A strict-correlation bound on the ground state of four electrons hopping on 8 sites of a square lattice

A finite lattice model has four spin-polarized electrons, at most one per site. The sites are A (1,0), B (2,0), C (0,1), D (1,1), E (0,2), F (1,2), G (1,3), H (1,4):

    A B
  C D
  E F
    G
    H

The gate-screened pair energy 200(1/r − 1/√(r² + 4)) is rounded to w = 111, 60, 29, 23, 13, 11, 10, 5, 5 at squared distances r² = 1, 2, 4, 5, 8, 9, 10, 16, 17. A uniform field, adding 6 per unit of the first coordinate, gives the rounded site energies v = A 6, B 12, C 0, D 6, E 0, F 6, G 6, H 6. With n_i counting the particles on site i, the Hamiltonian is Ĥ = T + Σ v_i n_i + W, where W is the total repulsion and T hops with amplitude −t = −5 along the bonds AB, AD, CD, CE, DF, EF, FG, GH. E₀ is its lowest eigenvalue.

Bounds are rounded outwards (lower ones down, upper ones up). Gaps come from the printed numbers.

The pair energies are
    B  C   D   E   F   G   H
A 111 60 111  23  29  11   5
B     23  60  13  23  10   5
C        111 111  60  23  10
D             60 111  29  11
E                111  60  23
F                    111  29
G                        111

Upper bounds. Without hopping, the best configuration (list of occupied sites) is BCFH, with repulsion 23 + 23 + 5 + 60 + 10 + 29 = 150 and site energy 24, so E₀ ≤ 174. A trial vector from diagonalizing 70 states gives E₀ ≤ 170.50, with ⟨n⟩ = A 0.02, B 0.98, C 0.99, D 0.01, E 0.03, F 0.95, G 0.02, H 1.00. Gaps are relative to the 3.50 that hopping gains.

Lower bounds. For any potential u, Ĥ = (T + Σ (v_i + u_i) n_i) + (W − Σ u_i n_i). The first part describes free fermions, and is at least the sum of its lowest filled levels, which are rounded down here. The second is classical, and is at least its minimum over the 70 configurations.
1. Take u = 0. The filled levels sum to −8.37 − 0.87 − 0.10 + 3.35 = −5.99. The classical minimum is 150, at BCFH. So E₀ ≥ 144.01 (gap 757%).
2. Take u = −v, which leaves bare hopping. The filled levels sum to −11.52 − 6.52 − 5.00 + 0.00 = −23.04. The classical minimum is 150 + 24 = 174, at BCFH. So E₀ ≥ 150.96 (gap 558%).
3. Take the mean field of the trial occupations, Σ_{j≠i} w_ij ⟨n_j⟩, rounded and shifted: u = (158, 8, 51, 245, 208, 73, 206, 0). The filled levels sum to 5.87 + 19.82 + 50.71 + 78.47 = 154.87. The classical minimum is 294 − 817 = −523, at ADEG. So E₀ ≥ −368.13 (gap 15389%).
4. Maximize over u, which is Kohn–Sham theory with the strictly correlated functional, and round: u = (41, 0, 34, 40.5, 44.5, 29, 58, 3). The filled levels sum to 8.54 + 11.28 + 28.17 + 34.09 = 82.08. The classical minimum is 220 − 136 = 84, at ACGH (tied with BCFH and BDEH). So E₀ ≥ 166.08 (gap 126%).

Before u is rounded, mixtures of the free ground states and of the classical minima share one density, A 0.03, B 0.98, C 0.87, D 0.13, E 0.13, F 0.85, G 0.03, H 0.99 (uncertified; rounding makes them total 4.01). The determinant of the filled levels is itself a trial state, with energy at most 180.0, which is worse than not hopping at all. The gap of 4.42 has two sources: the trial vector lies 2.93 above step 4's sum of levels and 1.49 above its classical minimum. Eight of the vector's likeliest configurations are
configuration | repulsion W | Σu | W − Σu above its minimum | probability
BCFH | 23 + 23 + 5 + 60 + 10 + 29 = 150 | 66 | 0 | 0.921
BCEH | 23 + 13 + 5 + 111 + 10 + 23 = 185 | 81.5 | 19.5 | 0.024
BCGH | 23 + 10 + 5 + 23 + 10 + 111 = 182 | 95 | 3 | 0.020
ACFH | 60 + 29 + 5 + 60 + 10 + 29 = 193 | 107 | 2 | 0.016
BEFH | 13 + 23 + 5 + 111 + 23 + 29 = 204 | 76.5 | 43.5 | 0.0073
BCDH | 23 + 60 + 5 + 111 + 10 + 11 = 220 | 77.5 | 58.5 | 0.0043
BDFH | 60 + 23 + 5 + 111 + 11 + 29 = 239 | 72.5 | 82.5 | 0.0026
BCFG | 23 + 23 + 10 + 60 + 23 + 111 = 250 | 121 | 45 | 0.0023

Changing the hopping, with u optimized anew and each gap relative to that hopping's gain:
t | E₀ ≥, with u = 0 | E₀ ≥, best u | E₀ ≤ | gap
2 | 155.6 | 172.37 | 173.42 | 181%
5 | 144.0 | 166.08 | 170.50 | 126%
8 | 131.2 | 157.81 | 165.48 | 90%
20 | 77.1 | 116.18 | 132.57 | 40%
80 | −198.7 | −143.16 | −111.44 | 11%
200 | −751.2 | −690.95 | −650.60 | 4.9%